Two-electron density-matrix bounds for the peroxynitrite ion (OONO⁻), (6e, 5o)

The model geometry is planar Cs, with these bond lengths in Å: O1–O2 1.35; N–O2 1.33; N–O3 1.21. Angles: O1–O2–N 118°, O3–N–O2 116°. Dihedral: O1–O2–N–O3 0°. H is the Coulomb Hamiltonian of 6 electrons in the 5 natural orbitals of a ¹A′ CASSCF/cc-pVDZ solution, with 13 inner orbitals (12 a′, 1 a″) kept full. This finite model is defined by its integrals in double precision, and its lower bounds say nothing about the continuum.

Orbitals (Cs labels; main atomic weights):
1 (a″): mixed π; O2 2p 67%, N 2p 20%
2 (a′): σ(N–O3); O3 2p 55%, N 2p 40%
3 (a″): π(N–O3); O3 2p 67%, N 2p 26%
4 (a″): π*(N–O); N 2p 52%, O3 2p 32%
5 (a′): σ*(N–O3); N 2p 35%, O3 2p 32%

The determinant Φ with occupations |22200⟩ lies at −278.8215 hartree. E is H's lowest singlet eigenvalue, in millihartree (mEh) from there, and −E will be called the correlation energy. How closely does each positivity condition bound E, and what does it forbid?

Energy bounds are rounded outwards (lower ones down, upper ones up). The gaps and percentages that follow come from the printed numbers, and are rounded down where marked ≥.

⟨H⟩ is linear in the one- and two-electron density matrices (the moments), so its minimum under conditions that every state obeys is a lower bound, here certified in interval arithmetic. The minimizing moments are called the optimum. With annihilators a, occupations n = a†a and their total N, ⟨B†B⟩ ≥ 0 for any linear combination B of monomials aa (D), a†a† (Q) or a†a (G). For aaa (T1) or a†aa (T2), the three-electron terms cancel in ⟨B†B + BB†⟩ ≥ 0. The moments are spin-invariant, and obey the sum rules ⟨X(N − 6)⟩ = ⟨XS_z⟩ = 0 for X = 1 or a†a. So the 6 electrons form 6 singlet and 9 triplet pairs, and the 4 holes 3 and 3. The 106 distinct moments fill blocks of these sizes.
operators | A′ | A″
D, Q, spin 0 | 9 | 6
D, Q, spin 1 | 4 | 6
G, spin 0 | 13 | 12
G, spin 1 | 13 | 12
T1, spin 1/2 | 20 | 20
T1, spin 3/2 | 6 | 4
T2, spin 1/2 | 62 | 63
T2, spin 3/2 | 26 | 24

H couples Φ by V = 180 mEh to a function with occupations |22020⟩ that lies Δ = 858 above it, so those two alone reach about Δ/2 − √(V² + Δ²/4) = −36. Full CI (28 ¹A′ functions) gives a state Ψ with the leading weights |22200⟩ 0.950, |22020⟩ 0.026, |21111⟩ 0.013, |20202⟩ 0.0057, |02220⟩ 0.0035, |20022⟩ 0.00056 and occupations 1.993, 1.973, 1.932, 0.075, 0.027. Ψ proves E ≤ −87.5763 and is numerically exact, so a lower bound's gap to that is its own slack. Among cheaper upper bounds, CISD (16 functions) gives −84.8 and CISDT (24 functions) gives −85.63.

In the ladder, Pauli caps each spin orbital at one electron. An eigenvalue is the least value of a condition's mean square over B with coefficients of norm 1, and the last column has those below −10⁻⁵ of the next two conditions, at each optimum.
conditions | E ≥ | gap | gap over −E | seconds | eigenvalues
D | −2296 | 2208.4237 | 2522% | 0.02 | Q −2.0, G −6.0
D+Pauli | −1601 | 1513.4237 | 1728% | 0.02 | Q −1.0, G −3.3
DQ | −284.0 | 196.4237 | 224% | 0.03 | G −0.39, T1 −0.17
DG | −98.89 | 11.3137 | 13% | 0.04 | Q −0.043, T1 −0.034
DQG | −89.90 | 2.3237 | 2.7% | 0.05 | T1 −0.0028, T2 −0.0046
DQG+T1 | −88.790 | 1.2137 | 1.4% | 0.07 | T2 −0.00083
DQG+T2 | −87.7347 | 0.1584 | 0.18% | 0.2 | T1 −0.00001
DQG+T1+T2 | −87.7340 | 0.1577 | 0.18% | 0.2 | –

D alone lets orbital 1 [mixed π] hold 2.85 electrons, and Pauli closes 31% of the D gap.

The D+Pauli optimum violates Q, for example on orbital 1 [mixed π]. For B = a†₁↑a†₁↓, B†B = (1−n₁↑)(1−n₁↓) = 1 − n₁↑ − n₁↓ + n₁↑n₁↓ has the mean 0.004 in Ψ, but −0.984 in that optimum. In all, Q closes 87% of the D+Pauli gap. Imposing this inequality alone gives E ≥ −1216, or 29% of the gain from Q.

The DQ optimum violates G, for example on orbitals 2 [σ(N–O3)], 3 [π(N–O3)], 4 [π*(N–O)] and 5 [σ*(N–O3)]. Take B₁ = a†₅↓a₂↓, B₂ = a†₄↑a₃↑ and B₃ = a†₂↑a₅↑.
rounded mean of | Ψ | DQ
B₁†B₁ = n₂↓(1−n₅↓) = n₂↓ − n₂↓n₅↓ | 0.986 | 0.926
B₂†B₂ = n₃↑(1−n₄↑) = n₃↑ − n₃↑n₄↑ | 0.962 | 0.922
B₃†B₃ = (1−n₂↑)n₅↑ = n₅↑ − n₂↑n₅↑ | 0.013 | 0.074
B₁†B₂ = a†₂↓a₅↓a†₄↑a₃↑ = −a†₂↓a†₄↑a₅↓a₃↑ | −0.011 | 0.000
B₁†B₃ = a†₂↓a₅↓a†₂↑a₅↑ = a†₂↑a†₂↓a₅↓a₅↑ | −0.078 | −0.262
B₂†B₃ = a†₃↑a₄↑a†₂↑a₅↑ = −a†₂↑a†₃↑a₅↑a₄↑ | 0.046 | 0.258
For B = B₁ − B₂ + 3B₃, the last column gives ⟨B†B⟩ = 0.926 + 0.922 + 9×0.074 − 2×0.000 − 6×0.262 − 6×0.258 = −0.606, against 1.343 in Ψ. In all, G closes 99% of the DQ gap. Imposing this 3×3 block alone gives E ≥ −244.8, or 20% of the gain from G. All of G on these 4 orbitals gives E ≥ −102.78, or 93% of that gain.

The DG optimum violates Q, for example on orbitals 1 [mixed π] and 4 [π*(N–O)]. Take B₁ = a†₄↑a†₄↓ and B₂ = a†₁↑a†₁↓.
rounded mean of | Ψ | DG
B₁†B₁ = (1−n₄↑)(1−n₄↓) = 1 − n₄↑ − n₄↓ + n₄↑n₄↓ | 0.956 | 0.935
B₂†B₂ = (1−n₁↑)(1−n₁↓) = 1 − n₁↑ − n₁↓ + n₁↑n₁↓ | 0.004 | 0.000
B₁†B₂ = a₄↓a₄↑a†₁↑a†₁↓ = a†₁↑a†₁↓a₄↓a₄↑ | −0.058 | −0.109
In the last column B₂ has a mean square of about zero, which by Cauchy–Schwarz leaves no room for such a cross term. For B = B₁ + 6B₂, ⟨B†B⟩ = 0.935 + 36×0.000 − 12×0.109 = −0.373, against 0.404 in Ψ. In all, Q closes 79% of the DG gap. Imposing this 2×2 block alone gives E ≥ −95.82, or 34% of the gain from Q. All of Q on these 2 orbitals gives E ≥ −94.67, or 47% of that gain.

The DQG optimum violates T1, for example on orbitals 2 [σ(N–O3)], 3 [π(N–O3)], 4 [π*(N–O)] and 5 [σ*(N–O3)]. Take B₁ = a₅↑a₄↑a₃↓ and B₂ = a₅↓a₅↑a₂↑ (braces are anticommutators).
rounded mean of | Ψ | DQG
{B₁†, B₁} = n₃↓n₄↑n₅↑ + (1−n₃↓)(1−n₄↑)(1−n₅↑) = 1 − n₃↓ − n₄↑ − n₅↑ + n₃↓n₄↑ + n₃↓n₅↑ + n₄↑n₅↑ | 0.0043 | 0.0035
{B₂†, B₂} = n₂↑n₅↑n₅↓ + (1−n₂↑)(1−n₅↑)(1−n₅↓) | 0.0004 | 0.0002
{B₁†, B₂} = −[n₅↑ + (1−n₅↑)]a†₃↓a†₄↑a₅↓a₂↑ = −a†₃↓a†₄↑a₅↓a₂↑ | 0.0012 | 0.0017
In the last column the cross term's size exceeds the Cauchy–Schwarz limit √(0.0035×0.0002) = 0.0008. For B = B₁ − 2B₂, ⟨B†B + BB†⟩ = 0.0035 + 4×0.0002 − 4×0.0017 = −0.0025, against 0.0011 in Ψ. In all, T1 closes 48% of the DQG gap. Imposing this 2×2 block alone gives E ≥ −89.87, or 2.7% of the gain from T1. All of T1 on these 4 orbitals gives E ≥ −89.495, or 36% of that gain.

The DQG optimum violates T2, for example on orbitals 2 [σ(N–O3)], 3 [π(N–O3)], 4 [π*(N–O)] and 5 [σ*(N–O3)]. Take B₁ = a†₄↓a₅↑a₃↑ and B₂ = a†₃↓a₃↑a₂↑.
rounded mean of | Ψ | DQG
{B₁†, B₁} = n₃↑(1−n₄↓)n₅↑ + (1−n₃↑)n₄↓(1−n₅↑) = n₄↓ − n₃↑n₄↓ + n₃↑n₅↑ − n₄↓n₅↑ | 0.0320 | 0.0356
{B₂†, B₂} = n₂↑n₃↑(1−n₃↓) + (1−n₂↑)(1−n₃↑)n₃↓ | 0.0043 | 0.0034
{B₁†, B₂} = −[n₃↑ + (1−n₃↑)]a†₃↓a†₅↑a₄↓a₂↑ = −a†₃↓a†₅↑a₄↓a₂↑ | −0.0108 | −0.0123
In the last column the cross term's size exceeds the Cauchy–Schwarz limit √(0.0356×0.0034) = 0.0110. For B = B₁ + 3B₂, ⟨B†B + BB†⟩ = 0.0356 + 9×0.0034 − 6×0.0123 = −0.0076, against 0.0059 in Ψ. In all, T2 closes 93% of the DQG gap. Imposing this 2×2 block alone gives E ≥ −89.78, or 5.5% of the gain from T2. All of T2 on these 4 orbitals gives E ≥ −88.914, or 46% of that gain.

The DQG+T1 optimum violates T2, for example on orbitals 2 [σ(N–O3)], 4 [π*(N–O)] and 5 [σ*(N–O3)]. Take B₁ = a†₄↓a₅↑a₄↑ and B₂ = a†₂↓a₅↑a₂↑.
rounded mean of | Ψ | DQG+T1
{B₁†, B₁} = n₄↑(1−n₄↓)n₅↑ + (1−n₄↑)n₄↓(1−n₅↑) = n₄↓ − n₄↑n₄↓ + n₄↑n₅↑ − n₄↓n₅↑ | 0.004293 | 0.004545
{B₂†, B₂} = n₂↑(1−n₂↓)n₅↑ + (1−n₂↑)n₂↓(1−n₅↑) | 0.000738 | 0.000677
{B₁†, B₂} = [n₅↑ + (1−n₅↑)]a†₂↓a†₄↑a₄↓a₂↑ = a†₂↓a†₄↑a₄↓a₂↑ | 0.001772 | 0.001824
In the last column the cross term's size exceeds the Cauchy–Schwarz limit √(0.004545×0.000677) = 0.001754. For B = B₁ − 3B₂, ⟨B†B + BB†⟩ = 0.004545 + 9×0.000677 − 6×0.001824 = −0.000306, against 0.000303 in Ψ. In all, T2 closes 87% of the DQG+T1 gap. Imposing this 2×2 block alone gives E ≥ −88.777, or 1.2% of the gain from T2. All of T2 on these 3 orbitals gives E ≥ −88.774, or 1.5% of that gain.

The optima's moments, here and above, are uncertified. In this selection, n with no arrow counts both spins, and S is an orbital's spin.
rounded mean of | Ψ | DQG+T1+T2 | DQG+T1 | DQG | DQ
n₁ | 1.993 | 1.992 | 1.992 | 1.992 | 1.991
n₂ | 1.973 | 1.973 | 1.972 | 1.971 | 1.853
n₃ | 1.932 | 1.933 | 1.931 | 1.928 | 1.853
n₄ | 0.075 | 0.075 | 0.076 | 0.080 | 0.156
n₅ | 0.027 | 0.027 | 0.028 | 0.029 | 0.147
a†₄↑a†₄↓a₃↓a₃↑ | −0.159 | −0.159 | −0.160 | −0.166 | −0.255
a†₅↑a†₅↓a₂↓a₂↑ | −0.078 | −0.079 | −0.079 | −0.084 | −0.262
a†₄↑a†₄↓a₁↓a₁↑ | −0.058 | −0.058 | −0.059 | −0.060 | −0.049
S₂·S₅ | −0.009 | −0.009 | −0.010 | −0.009 | 0.000
S₃·S₄ | −0.009 | −0.009 | −0.009 | −0.007 | −0.004

So −87.7340 ≤ E ≤ −87.5763. CISD provably holds at least 84.8/89.90 ≥ 94.3% of the correlation energy by DQG, and 84.8/87.7340 ≥ 96.6% by DQG+T1+T2.